Bose–Bose mixture on the kagome lattice at filling 1/2 + 1/2

Each site of the infinite kagome lattice (corner-sharing triangles) holds any number of bosons a and b, with n = n_a + n_b. A site has 4 neighbours.
H = −Σ_⟨ij⟩ K_ij + Σ u_i, with K_ij = a_i†a_j + b_i†b_j + h.c. and u = 2n_a(n_a − 1) + 2n_b(n_b − 1) + 6n_a n_b.
Bound e, the lowest energy per site at mean density ⟨n_a⟩ = 1/2 and ⟨n_b⟩ = 1/2.

Bounds and percentage ranges are rounded outwards (lower ends down, upper ends up). Gaps and other percentages come from the printed numbers.

Anderson's bound writes H as a sum of overlapping cluster Hamiltonians h, each at least its lowest level. A chemical potential handles the density: replacing u by v = u + 0.4n shifts e by 0.4. Each h conserves N = Σ n, so small N can be diagonalized (levels at or near the minimum are rounded down, to certified floors). For the tail of large N, h is bounded by a sum of one-site floors, since ±K_ij ≤ n_i + n_j, and minimizing over the composition gives u ≥ 2n² − 2n.
A bond has h = −K₁₂ + ¼(v₁ + v₂). On |a, b⟩, |ab, 0⟩ (symmetrized) it is [0.2, −2; −2, 1.7]. For N = 0…4 the lowest levels, with their (N_a, N_b), are 0, −0.9 (1, 0), −1.3616 (2, 0), −1.346 (3, 0), −0.847 (4, 0). For whole n the floor is 0.5n² − 1.4n ≥ n − 2.8 on each end, so h ≥ N − 5.6, which is at least −0.6 from N = 5 on. So e ≥ −0.4 + 2 × (−1.3616) ≥ −3.124.

For the star of bonds around a site, let h be 0.59u + 0.38n at the centre, plus the mean of 0.41u + 0.91n − 2K over its 4 neighbours. For N = 0…10 the lowest levels, with their (N_a, N_b), are 0, −0.699 (1, 0), −1.092 (2, 0), −1.328 (3, 0), −1.4405 (4, 0), −1.4408 (5, 0), −1.333 (6, 0), −1.119 (7, 0), −0.801 (8, 0), −0.381 (9, 0), 0.142 (10, 0). For whole n the floor is 1.18n² − 2.8n ≥ 0.6n − 2.22 on the centre and 0.205n² − 0.4775n ≥ 0.6n − 1.3875 on each of 4 tips, so h ≥ 0.6N − 7.77, which is at least −1.17 from N = 11 on. The stars add up to H with u replaced by u + 1.29n, so e ≥ −1.29 − 1.4408 ≥ −2.731.

Trial states bound e from above. The best Gutzwiller product of one-site states that was found without phase separation has probabilities P(0), P(1), … ≈ 0.247, 0.531, 0.198, 0.023, 0.001, <0.001, … with |⟨a⟩| = 0.67 and |⟨b⟩| = 0.67. From its unrounded amplitudes, on-site energy 1.3074 and hopping −3.5611 give e ≤ −2.253. Products of clusters of 2 sites, holding 1/4 of the bonds, give −2.270. Those of 3 sites, holding 1/2 of the bonds, give −2.296. Separating the species, each at density 1, in a cluster product, gives 1/2 × (−2.537) + 1/2 × (−2.537), or e ≤ −2.537.

In the table, a cluster's bonds first have equal weights within a class, each with its share of its ends. Then each u, n_a, n_b and bond gets its own weight. The chemical potential is optimized for every entry. Sectors up to the listed N are certified one by one, on symmetric states, which hold the lowest level by Perron–Frobenius. A star's rim is the bonds among its tips. Gaps from the reweighted bounds to −2.537 are relative to T = 3.69, the size of the hopping energy in the phase-separated state.
clusters | sites | N ≤ | states in the largest sector | e ≥ (equal) | e ≥ (reweighted) | gap | seconds
bonds | 2 | 18 | 50 | −3.124 | −3.124 | 16% | 0.7
pairs of adjacent bonds | 3 | 8 | 117 | −2.906 | −2.896 | 9.7% | 0.5
triangles | 3 | 8 | 42 | −2.896 | −2.896 | 9.7% | 0.2
stars | 5 | 13 | 3836 | −2.736 | −2.731 | 5.3% | 6
stars with their rims | 5 | 13 | 9576 | −2.754 | −2.731 | 5.3% | 15

Once averaged over the lattice's symmetries, a state has the same ⟨n⟩, ⟨u⟩ and ⟨K⟩ throughout each class, and reweighting exploits that. The optimum of the equally weighted stars has these uncertified averages:
part | averages | its best share of the class's u or K
α: 1 site of degree 4 | ⟨n⟩ = 1.00, ⟨u⟩ = 1.08 | 0.59
β: 4 sites of degree 1 | ⟨n⟩ = 1.00, ⟨u⟩ = 0.97 | 0.41
4 bonds α–β | ⟨K⟩ = 1.88 | 1.00
After reweighting, ⟨u⟩ = 1.03 on sites and ⟨K⟩ = 1.88 on bonds. Leaving the weights of n or of u unoptimized gives −2.732 or −2.736. With all weights free, also making equivalent sites agree on every P(n) up to n = 4 adds nothing visible. At the reweighted optimum (−2.731) the 5-site cluster has N = 5. Thus −2.731 ≤ e ≤ −2.537, and the Gutzwiller bound is too high by 7.6% to 13% of T.

With the hopping scaled by s, using reweighted triangles:
s | e ≥ | Gutzwiller e ≤
1/4 | −0.304 | −0.030
1/2 | −1.059 | −0.596
3/4 | −1.954 | −1.386
5/4 | −3.858 | −3.159
3/2 | −4.831 | −4.088
2 | −6.795 | −5.987
As e is concave in s, the true hopping energy at s = 1 is at least (−6.795 + 2.537)/1 = −4.258 and at most (−2.537 + 0.304)/0.75 < −2.977.